Ground-state bootstrap of a star of quartic oscillators

On the whole of ℝ⁴, with ħ = 1, H = ½(p_x² + p_y² + p_z² + p_w²) + V and
  V = 0.5(x² + y² + z² + w²) + (x⁴ + y⁴ + z⁴ + w⁴) + 3[(x − w)² + (x − y)² + (x − z)²].
Bound the ground energy E₀ on both sides.

Bounds, including derived ones, are rounded outwards (lower ones down, upper ones up). Widths and growth factors come from the printed numbers, and keep two significant digits.

Expanded, V = x⁴ + y⁴ + z⁴ + w⁴ + 9.5x² − 6xy − 6xz − 6xw + 3.5y² + 3.5z² + 3.5w². The ground state is invariant under (x, y, z, w) → (−x, −y, −z, −w), (z, w) → (w, z) and (y, z) → (z, y). The partial derivatives of V are
  V_x = 4x³ + 19x − 6y − 6z − 6w
  V_y = 4y³ − 6x + 7y
  V_z = 4z³ − 6x + 7z
  V_w = 4w³ − 6x + 7w
Stationarity, ⟨[H, O]⟩ = 0, gives
  O = xp_x: ⟨p_x²⟩ = 4⟨x⁴⟩ + 19⟨x²⟩ − 6⟨xy⟩ − 6⟨xz⟩ − 6⟨xw⟩
  O = yp_y: ⟨p_y²⟩ = 4⟨y⁴⟩ − 6⟨xy⟩ + 7⟨y²⟩
  O = xp_y − yp_x: −4⟨x³y⟩ + 4⟨xy³⟩ − 6⟨x²⟩ − 12⟨xy⟩ + 6⟨y²⟩ + 6⟨yz⟩ + 6⟨yw⟩ = 0
  O = xp_z − zp_x: −4⟨x³z⟩ + 4⟨xz³⟩ − 6⟨x²⟩ − 12⟨xz⟩ + 6⟨yz⟩ + 6⟨z²⟩ + 6⟨zw⟩ = 0
  O = xp_w − wp_x: −4⟨x³w⟩ + 4⟨xw³⟩ − 6⟨x²⟩ − 12⟨xw⟩ + 6⟨yw⟩ + 6⟨zw⟩ + 6⟨w²⟩ = 0
So E₀ = ⟨ε⟩, with ε = 3x⁴ + 3y⁴ + 3z⁴ + 3w⁴ + 19x² − 12xy − 12xz − 12xw + 7y² + 7z² + 7w².

Every state has ⟨O†O⟩ ≥ 0, and the ground state also has ⟨O†[H, O]⟩ ≥ 0, as O cannot lower its energy. For O = ∂_x + W, with a polynomial W, these are ⟨P⟩ ≥ 0 and ⟨N⟩ ≥ 0, where
  P = xV_x + W² − W_x, N = ½V_xx − 2WV_x + 0.5|∇W|², and likewise in the other variables.

From below:
  O = ∂_x + 4.1x − 0.9y − 0.9z − 0.9w: P₁ = 4x⁴ + 35.81x² − 13.38xy − 13.38xz − 13.38xw + 0.81y² + 1.62yz + 1.62yw + 0.81z² + 1.62zw + 0.81w² − 4.1
  O = ∂_y − 0.9x + 2.6y − 0.2z − 0.2w: P₂ = 4y⁴ + 0.81x² − 10.68xy + 0.36xz + 0.36xw + 13.76y² − 1.04yz − 1.04yw + 0.04z² + 0.08zw + 0.04w² − 2.6
  O = ∂_z − 0.9x − 0.2y + 2.6z − 0.2w: P₃ = 4z⁴ + 0.81x² + 0.36xy − 10.68xz + 0.36xw + 0.04y² − 1.04yz + 0.08yw + 13.76z² − 1.04zw + 0.04w² − 2.6
  O = ∂_w − 0.9x − 0.2y − 0.2z + 2.6w: P₄ = 4w⁴ + 0.81x² + 0.36xy + 0.36xz − 10.68xw + 0.04y² + 0.08yz − 1.04yw + 0.04z² − 1.04zw + 13.76w² − 2.6
  ε − 0.5P₁ − 0.5P₂ − 0.5P₃ − 0.5P₄ = x⁴ + y⁴ + z⁴ + w⁴ − 0.12x² − 0.33xy − 0.33xz − 0.33xw − 0.325y² + 0.19yz + 0.19yw − 0.325z² + 0.19zw − 0.325w² + 5.95
This is 5.77 plus a sum of squares, whose exact Gram matrix has size 11.
Hence E₀ ≥ 5.77.

From above:
  O = ∂_x + 4.72x − 0.16y − 0.16z − 0.16w: N₅ = −37.76x⁴ + 1.28x³y + 1.28x³z + 1.28x³w − 173.36x² + 62.72xy + 62.72xz + 62.72xw − 1.92y² − 3.84yz − 3.84yw − 1.92z² − 3.84zw − 1.92w² + 20.6776
  O = ∂_y − 0.16x + 3.3y + 0.213z + 0.213w: N₆ = 1.28xy³ − 26.4y⁴ − 1.704y³z − 1.704y³w − 1.92x² + 41.84xy + 2.556xz + 2.556xw − 40.2y² − 2.982yz − 2.982yw + 9.003169
  O = ∂_z − 0.16x + 0.213y + 3.3z + 0.213w: N₇ = 1.28xz³ − 1.704yz³ − 26.4z⁴ − 1.704z³w − 1.92x² + 2.556xy + 41.84xz + 2.556xw − 2.982yz − 40.2z² − 2.982zw + 9.003169
  O = ∂_w − 0.16x + 0.213y + 0.213z + 3.3w: N₈ = 1.28xw³ − 1.704yw³ − 1.704zw³ − 26.4w⁴ − 1.92x² + 2.556xy + 2.556xz + 41.84xw − 2.982yw − 2.982zw − 40.2w² + 9.003169
  −ε − 0.12N₅ − 0.17N₆ − 0.17N₇ − 0.17N₈ = 1.5312x⁴ − 0.1536x³y − 0.1536x³z − 0.1536x³w − 0.2176xy³ − 0.2176xz³ − 0.2176xw³ + 1.488y⁴ + 0.28968y³z + 0.28968y³w + 0.28968yz³ + 0.28968yw³ + 1.488z⁴ + 0.28968z³w + 0.28968zw³ + 1.488w⁴ + 2.7824x² − 3.50824xy − 3.50824xz − 3.50824xw + 0.0644y² + 1.47468yz + 1.47468yw + 0.0644z² + 1.47468zw + 0.0644w² − 7.07292819
This is −7.65 plus a sum of squares, whose exact Gram blocks have sizes 11 and 4.
Hence E₀ ≤ 7.65.

Give weight 1 to x, y, z and w and weight 2 to each momentum. Both conditions, for all O up to a total weight, and stationarity, for products of two such O, form a semidefinite program in the moments. Its least and greatest ⟨H⟩ bound E₀, and its duals are checked exactly. The width between the bounds is relative to the zero-point energy, E₀ − min V ≈ 6.13.

constraints | free moments | lower | upper | width | seconds
⟨V⟩ with position moments only | 15 | 0 | none | — | 0.04
weight 2, without ⟨O†[H, O]⟩ ≥ 0 | 14 | 5.84 | none | — | 0.06
weight 2 (19 operators) | 14 | 5.84 | 6.58 | 0.12 | 0.09
weight 3 (55 operators) | 42 | 6.12816 | 6.141 | 0.0021 | 0.7
weight 4 (140 operators) | 101 | 6.1287786 | 6.128815 | 5.9×10⁻⁶ | 8

Trial states give E₀ ≤ 6.464 (Hartree product) and E₀ ≤ 6.1287803 (15 oscillator states a variable). The bootstrap's upper bound passes the first at weight 3.

With constraints left out at weight 3, each bound's distance from the opposite end of the best interval, [6.1287786, 6.1287803], grows by the factor in brackets:

restriction | lower | upper
momenta appear in no product | 6.1256 (×5.1) | 6.37 (×20)
no O above weight 2 mixes variables | 6.1252 (×5.8) | 6.151 (×1.8)
no O above weight 2 mixes three variables | 6.12815 (×1.0) | 6.141 (×1.0)
⟨O†O⟩ only without momenta | 4.23 (×3100) | 6.39 (×21)
no O of weight 3 acts on y, z or w | 5.89 (×380) | 6.48 (×29)

The same constraints bound other means. The further columns are uncertified.

mean of | certified at weight 3 | a loose optimum at weight 2, without ⟨O†[H, O]⟩ ≥ 0 | Hartree product state
x² | [0.1446, 0.1460] | 0.1674 | 0.11
y² | [0.1878, 0.1899] | 0.22 | 0.17
xy | [0.0471, 0.0486] | 0.068 | 0 within 10⁻⁴
zw | [0.0233, 0.0249] | 0.041 | 0 within 10⁻⁴
x⁴ | [0.0615, 0.0635] | 0.02801 | 0.037
p_x² | [2.1484, 2.1513] | 2.06 | 2.25

The loose optimum has ⟨x⁴⟩/⟨x²⟩² = 1.00, as if |x| took a single value, while the true ratio is in [2.88, 3.04]. The covariance of x and y is in [0.0471, 0.0486], so they are correlated. O = x + 0.97y + 0.96z + 0.96w − 0.04x³ − 0.05x²y has zero mean, ⟨O[H, O]⟩ ≤ 1.864 and ⟨O²⟩ ≥ 1.0543, so E₁ − E₀ ≤ 1.768 (diagonalization gives 1.738).